Covering a molecule with small reduced density matrices: 8 electrons in 6 orbitals of VCl₆⁻ with its V–Cl2, V–Cl3, V–Cl4, V–Cl5, V–Cl6 and V–Cl7 bonds stretched to 5.10 Å

VCl₆⁻, octahedral at the metal, with its V–Cl2, V–Cl3, V–Cl4, V–Cl5, V–Cl6 and V–Cl7 bonds stretched from 2.29 to 5.10 Å. We keep 8 electrons in 6 atom-centred combinations of RHF/6-31G orbitals, and freeze the other 118. They are 1 = pz(Cl2), 2 = pz(Cl3), 3 = py(Cl4), 4 = py(Cl5), 5 = px(Cl6), 6 = px(Cl7).

H = Σ h_pq E_pq + ½ Σ (pq|rs)(E_pq E_rs − δ_qr E_ps), where E_pq = a_p†a_q + b_p†b_q, and a and b annihilate up and down electrons. Our bounds are for this finite model, defined by these rounded integrals, with h_pq = h_qp, (pq|rs) = (qp|rs) = (rs|pq) and all others zero. All energies are in millihartree.
h11 = −1038, h22 = −1035, h33 = −1038, h44 = −1035, h55 = −1038, h66 = −1038, h12 = −1, h25 = −1, h26 = 1, h34 = −1, h45 = −1, h46 = 1
(11|11) = 500, (11|22) = 54, (11|33) = 75, (11|44) = 75, (11|55) = 75, (11|66) = 75, (22|22) = 495, (22|33) = 75, (22|44) = 75, (22|55) = 75, (22|66) = 75, (33|33) = 499, (33|44) = 54, (33|55) = 75, (33|66) = 75, (44|44) = 495, (44|55) = 75, (44|66) = 75, (55|55) = 499, (55|66) = 54, (66|66) = 499
(11|12) = −1, (11|13) = −1, (11|14) = 1, (11|15) = 1, (11|16) = −1, (22|12) = −1, (22|23) = 1, (22|24) = −1, (33|13) = −1, (33|23) = 1, (33|35) = 1, (33|36) = −1, (44|14) = 1, (44|24) = −1, (44|34) = −1, (55|15) = 1, (55|35) = 1, (55|56) = −1, (66|16) = −1, (66|36) = −1, (66|56) = −1

We want to raise a lower bound on the energy E of the lowest singlet by treating small clusters of orbitals exactly. Which clusters should they be, and how much does it matter that they agree where they overlap? The variational 2-RDM (two-electron reduced density matrix) lower bound, or bootstrap, is a semidefinite program. Its unknowns are the one- and two-body moments (expectation values), and it minimizes ⟨H⟩ under conditions that the true state meets. The moments that it finds, the minimizer, need not be those of any state. They can be taken real, and averaged over spin rotations. We start with the sum rules ⟨N⟩ = 8, ⟨E_pq N⟩ = 8⟨E_pq⟩ and ⟨S²⟩ = 0, and with ⟨O†O⟩ ≥ 0 for every O that removes two electrons (the P condition), adds two (Q) or moves one (G). At each step we try several further conditions, and keep the cheapest that gains at least half as much as the best.

For orbital 1, say, α1 = a1†a1, β1 = b1†b1, α1′ = 1 − α1, n1 = E11, m1 = 2 − n1, q1 = n1 − 1, S1 is its spin, and s1 projects on single occupation. A configuration lists the number of electrons in each orbital. The upper bound comes from a trial state, here the lowest singlet eigenvector, at −5479.481. Its main configurations, with their weights rounded down, are 112211 52.4%, 221111 23.3%, 111122 9.3%, 121211 2.1%, 122111 2.1%, 211211 1.9%. Numbers are computed in floating point unless they are called proved. Proved bounds are rounded outwards. Unproved energies and gains can be off by 1 in their last digit, as we round them so that they add up. Working uses the printed numbers, an expectation value given without working uses the unrounded moments, and a 0 may be a small number rounded.

Step 1. P, Q and G give −5481.956, which leaves a gap of 2.475. We show a few of the moments, rounded, in units of 10⁻⁴. We mostly pick ones that differ a lot from the trial state's, or that a test below depends on.
moment | meaning | trial state | minimizer
S1·S2 | spin correlation of pz(Cl2) and pz(Cl3) | −4924 | −2642
S1·S5 | spin correlation of pz(Cl2) and px(Cl6) | −74 | −1054
S1·S6 | spin correlation of pz(Cl2) and px(Cl7) | −74 | −1054
S5·S6 | spin correlation of px(Cl6) and px(Cl7) | −6299 | −3320
E21 | an electron from pz(Cl2) to pz(Cl3) | 692 | 2352
E65 | an electron from px(Cl6) to px(Cl7) | 432 | 1752
E21n2 | an electron from pz(Cl2) to pz(Cl3), times electrons in pz(Cl3) | 620 | 2381
Against the trial state, the minimizer changes the terms of H that move no electrons by +1.27. Among the others, it saves most on moving an electron from pz(Cl2) to pz(Cl3) (−1.04), then an electron from px(Cl6) to px(Cl7) (−0.56), then an electron from py(Cl4) to py(Cl5) (−0.43).

Erdahl's T1 condition is ⟨O†O + OO†⟩ ≥ 0 for any sum O of products of three annihilators. The three-body terms cancel. T2 is like T1, but for products of a creator followed by two annihilators. The negative eigenvalues of the whole T1 matrix, over spin orbitals, add up to −4138 in those units, with most weight on products of the orbitals 224 (8%), 114 (7%), 112 (7%) and 122 (7%). Those of T2 add up to −66714, led by 4†23 (2%), 3†24 (2%), 2†11 (2%) and 2†14 (2%).

To find the numbered tests, we scan thousands of simple inequalities at the minimizer, and pick a few that it breaks, favouring short ones with a large estimated gain.

(1) This tests the amplitude for moving an electron from pz(Cl2) to pz(Cl3) with the T2 operators u = E21a1, v = β1a1 and w = n2a1, writing (u,v) for ⟨u†v + vu†⟩.
(u,u) = ⟨½ − ½ s1 − ½ q1q2⟩ = 5000 − ½(7443) − ½(1880) = 338.5
(v,v) = ⟨α1β1 + α1′β1⟩ = ⟨½ + ½ q1⟩ = 5000 + ½(2557) = 6278.5
(w,w) = ⟨2 + 2 q2 − s2⟩ = 20000 + 2(2840) − 7159 = 18521
(u,v) = ⟨½ E21m1⟩ = ½(−22) = −11
(u,w) = ⟨½ E21 + ½ E21n2 − ½ E21m1⟩ = ½(2352) + ½(2381) − ½(−22) = 2377.5
(v,w) = ⟨½ + ½ q1 + ½ q2 + ½ q1q2⟩ = 5000 + ½(2557) + ½(2840) + ½(1880) = 8638.5
For O = 7u + 3v − 2w, (O,O) = 49(338.5) + 9(6278.5) + 4(18521) + 42(−11) − 28(2377.5) − 12(8638.5) = −23517, which is impossible. The trial state gives 20902.

We can ask that a few orbitals have a positive reduced density matrix, with only the electron numbers and spins that the other orbitals can complete. Its higher moments are new unknowns, shared with any other condition on those orbitals.
A condition's cost is its number of Lagrange multipliers: one for an equation or inequality, and r(r + 1)/2 for each spin block with r rows, which makes 2034 for P, Q and G. Its least eigenvalue is that of its matrix at the current minimizer, in the moments' units, with a row for each distinct product of operators. Its gain is the rise in the bound when we add it and solve again. A density matrix has a row for each allowed state. Higher moments are chosen to make the least eigenvalue as large as possible, even where kept conditions share them.
We rank the small sets of orbitals by an estimate of their gain, and try the leading ones and a few others.
condition | cost | least eigenvalue | gain
density matrix of {1,2} | 15 | −199 | 0.721
density matrix of {1,2,5} | 91 | −66 | 0.768
density matrix of {1,2,6} | 91 | −66 | 0.768
density matrix of {4,5,6} | 91 | −47 | 0.389
We keep the density matrix of {1,2}, and the gap falls to 1.754.

T2′ extends T2 by letting each of its two squares add its own single annihilators, on any of the same orbitals, to O. Braces limit O to some orbitals. Doublet or quartet limits O to that spin. Occupation probabilities are only the diagonal of a density matrix: each pattern of up and down electrons on the orbitals gets a nonnegative probability. Three-positivity is ⟨O†O⟩ ≥ 0 for every O with terms of degree one and three, with the three-body moments as new unknowns.
How much of that density matrix was needed? Each of these follows from it, and is tried in its place.
condition | cost | least eigenvalue | gain | part of its gain
T1 on {1,2} | 3 | 1086 | 0.000 | 0%
quartet T2 on {1,2} | 3 | 686 | 0.000 | 0%
density matrices of {1} and {2} | 6 | 0.10 | 0.000 | 0%
occupation probabilities of {1,2} | 10 | 0.02 | 0.000 | 0%
T2′ on {1,2} | 81 | −566 | 0.503 | 70%
T1 on {1,2} plus T2′ on {1,2} | 84 | – | 0.503 | 70%
three-positivity on {1,2} | 122 | −416 | 0.721 | 100%

Step 2.
moment | meaning | trial state | minimizer
q5q6 | excess electrons in px(Cl6) times excess electrons in px(Cl7) | 935 | 2125
S1·S2 | spin correlation of pz(Cl2) and pz(Cl3) | −4924 | −2479
S5·S6 | spin correlation of px(Cl6) and px(Cl7) | −6299 | −3181
E65 | an electron from px(Cl6) to px(Cl7) | 432 | 1983
E65n6 | an electron from px(Cl6) to px(Cl7), times electrons in px(Cl7) | 382 | 2014

(2) This tests the amplitude for moving an electron from px(Cl6) to px(Cl7) with the T2 operators u = E56a6, v = β6a6 and w = n5a6.
(u,u) = ⟨½ − ½ s6 − ½ q5q6⟩ = 283
(v,v) = ⟨α6β6 + α6′β6⟩ = ⟨½ + ½ q6⟩ = 6346
(w,w) = ⟨2 + 2 q5 − s5⟩ = 18073
(u,v) = ⟨½ E65 − ½ E65n6⟩ = −15
(u,w) = ⟨½ E65 + ½ E65n6 − ½ E65m5⟩ = 2014
(v,w) = ⟨½ + ½ q5 + ½ q6 + ½ q5q6⟩ = 8753
For O = 7u + 3v − 2w, (O,O) = 49(283) + 9(6346) + 4(18073) + 42(−15) − 28(2014) − 12(8753) = −18785, which is impossible. The trial state gives 23598.

An independent density matrix keeps its higher moments to itself, which matters only if it has two or more orbitals in common with another.
condition | cost | least eigenvalue | gain if independent | gain
density matrix of {5,6} | 15 | −185 | – | 0.477
density matrix of {1,2,5} | 91 | −14 | 0.047 | 0.047
density matrix of {1,2,6} | 91 | −14 | 0.047 | 0.047
density matrix of {1,3,4} | 91 | −45 | – | 0.410
density matrix of {3,5,6} | 91 | −59 | – | 0.510
density matrix of {4,5,6} | 91 | −55 | – | 0.482
We keep the density matrix of {5,6}, and the gap falls to 1.277.

Step 3.
moment | meaning | trial state | minimizer
s3 | py(Cl4) singly occupied | 4202 | 6376
S1·S2 | spin correlation of pz(Cl2) and pz(Cl3) | −4924 | −2442
S2·S4 | spin correlation of pz(Cl3) and py(Cl5) | −195 | −1604
E43 | an electron from py(Cl4) to py(Cl5) | 666 | 1926
E43n4 | an electron from py(Cl4) to py(Cl5), times electrons in py(Cl5) | 640 | 1955

The negative eigenvalues of T1 add up to −2052, led by 224 (11%), 244 (8%), 113 (6%) and 223 (6%). Those of T2 add up to −62316, led by 3†24 (2%), 2†14 (2%), 4†23 (2%) and 2†13 (2%).

(3) This tests the amplitude for moving an electron from py(Cl4) to py(Cl5) with the T2 operators u = E43a3, v = β3a3 and w = n4a3.
(u,u) = ⟨½ − ½ s3 − ½ q3q4⟩ = 307
(v,v) = ⟨α3β3 + α3′β3⟩ = ⟨½ + ½ q3⟩ = 6812
(w,w) = ⟨2 + 2 q4 − s4⟩ = 21583
(u,v) = ⟨½ E43m3⟩ = −5
(u,w) = ⟨½ E43 + ½ E43n4 − ½ E43m3⟩ = 1945
(v,w) = ⟨½ + ½ q3 + ½ q4 + ½ q3q4⟩ = 10247
For O = 8u + 3v − 2w, (O,O) = 64(307) + 9(6812) + 4(21583) + 48(−5) − 32(1945) − 12(10247) = −18156, which is impossible. The trial state gives 18667.

condition | cost | least eigenvalue | gain if independent | gain
density matrix of {3,4} | 15 | −154 | – | 0.400
density matrix of {1,3,4} | 91 | −51 | – | 0.451
density matrix of {1,3,6} | 91 | −2.3 | – | 0.002
density matrix of {3,4,5} | 91 | −48 | – | 0.428
density matrix of {3,4,6} | 91 | −48 | – | 0.428
density matrix of {3,5,6} | 91 | −15 | 0.033 | 0.033
density matrix of {4,5,6} | 91 | −6.5 | 0.005 | 0.005
The last addition has cut the gain of the density matrix of {3,5,6} from 0.510 to 0.033. We keep the density matrix of {3,4}, and the gap falls to 0.877.

Step 4.
moment | meaning | trial state | minimizer
s1 | pz(Cl2) singly occupied | 7165 | 7568
S2·S4 | spin correlation of pz(Cl3) and py(Cl5) | −195 | −1313
S5·S6 | spin correlation of px(Cl6) and px(Cl7) | −6299 | −3788
E51 | an electron from pz(Cl2) to px(Cl6) | −837 | −1739
E42q1 | an electron from pz(Cl3) to py(Cl5), times excess electrons in pz(Cl2) | 697 | 944
Against the trial state, the minimizer changes the terms of H that move no electrons by −0.04. Among the others, it saves most on moving an electron from pz(Cl2) to px(Cl6) (−0.36), then an electron from pz(Cl2) to px(Cl7) (−0.36), then an electron from pz(Cl3) to py(Cl5) (−0.21).

(4) This tests the amplitude for moving an electron from pz(Cl3) to py(Cl5) with the T2 operators u = E21a1, v = E41a1 and w = E21a4.
(u,u) = ⟨½ − ½ s1 − ½ q1q2⟩ = 229
(v,v) = ⟨½ − ½ s1 − ½ q1q4⟩ = 1132
(w,w) = ⟨½ − ½ q1q2 + ½ q1q4 − ½ q2q4 − 2 S1·S2⟩ = 10405
(u,v) = ⟨−½ E42q1⟩ = −472
(u,w) = ⟨−½ E41m1 − ½ E41q2 − ½ E21E42⟩ = −1329
(v,w) = ⟨−E41E42⟩ = 18
For O = 11u + 4v + w, (O,O) = 121(229) + 16(1132) + 10405 + 88(−472) + 22(−1329) + 8(18) = −14404, which is impossible. The trial state gives 10718.

condition | cost | least eigenvalue | gain if independent | gain
density matrix of {1,2,4} | 91 | −25 | 0.095 | 0.095
density matrix of {1,2,5} | 91 | −8.3 | 0.019 | 0.019
density matrix of {1,3,4} | 91 | −19 | 0.051 | 0.051
density matrix of {1,5,6} | 91 | −45 | 0.094 | 0.094
density matrix of {2,3,4} | 91 | −31 | 0.078 | 0.078
density matrix of {3,4,5} | 91 | −12 | 0.028 | 0.028
We keep the density matrix of {1,2,4}, and the gap falls to 0.782.

Step 5.
moment | meaning | trial state | minimizer
S1·S5 | spin correlation of pz(Cl2) and px(Cl6) | −74 | −820
S2·S4 | spin correlation of pz(Cl3) and py(Cl5) | −195 | −1211
S5·S6 | spin correlation of px(Cl6) and px(Cl7) | −6299 | −4094
E51 | an electron from pz(Cl2) to px(Cl6) | −837 | −1741
E61 | an electron from pz(Cl2) to px(Cl7) | 837 | 1741

The negative eigenvalues of T1 add up to −1300, led by 115 (14%), 116 (14%), 112 (9%) and 155 (8%). Those of T2 add up to −48748, led by 5†12 (2%), 6†12 (2%), 5†16 (2%) and 6†15 (2%).

condition | cost | least eigenvalue | gain if independent | gain
density matrix of {1,5,6} | 91 | −52 | 0.089 | 0.089
density matrix of {2,3,4} | 91 | −21 | 0.034 | 0.034
density matrix of {2,4,5} | 91 | −2.3 | 0.007 | 0.007
density matrix of {3,5,6} | 91 | −34 | 0.046 | 0.046
density matrix of {4,5,6} | 91 | −30 | 0.032 | 0.032
We keep the density matrix of {1,5,6}, and the gap falls to 0.693.

These five additions cost 227. Leaving out each addition in turn would lose 0.000, 0.000, 0.372, 0.090 and 0.089. So the density matrix of {1,2}, for one, could now be dropped. For comparison, P, Q and G would leave 0.209 with the density matrices of all triples at a cost of 1820, or 2.404 with all of T1 at a cost of 2695, or 0.080 with all of T2′ at a cost of 30201.

For the conditions that we kept, the Lagrange multipliers write H as a constant plus terms with nonnegative expectation values (a sum-of-squares certificate, too long to print). Rounding them and the trial state, checking in exact arithmetic and rounding the result outwards proves −5480.174 ≤ E ≤ −5479.480.
Evaluating the certificate in the trial state shows where the remaining gap is, rounded so as to add up: 0.125 in Q, 0.431 in G, 0.004 in the density matrix of {3,4}, 0.067 in the density matrix of {1,2,4} and 0.066 in the density matrix of {1,5,6}. The other conditions have under 0.001 each.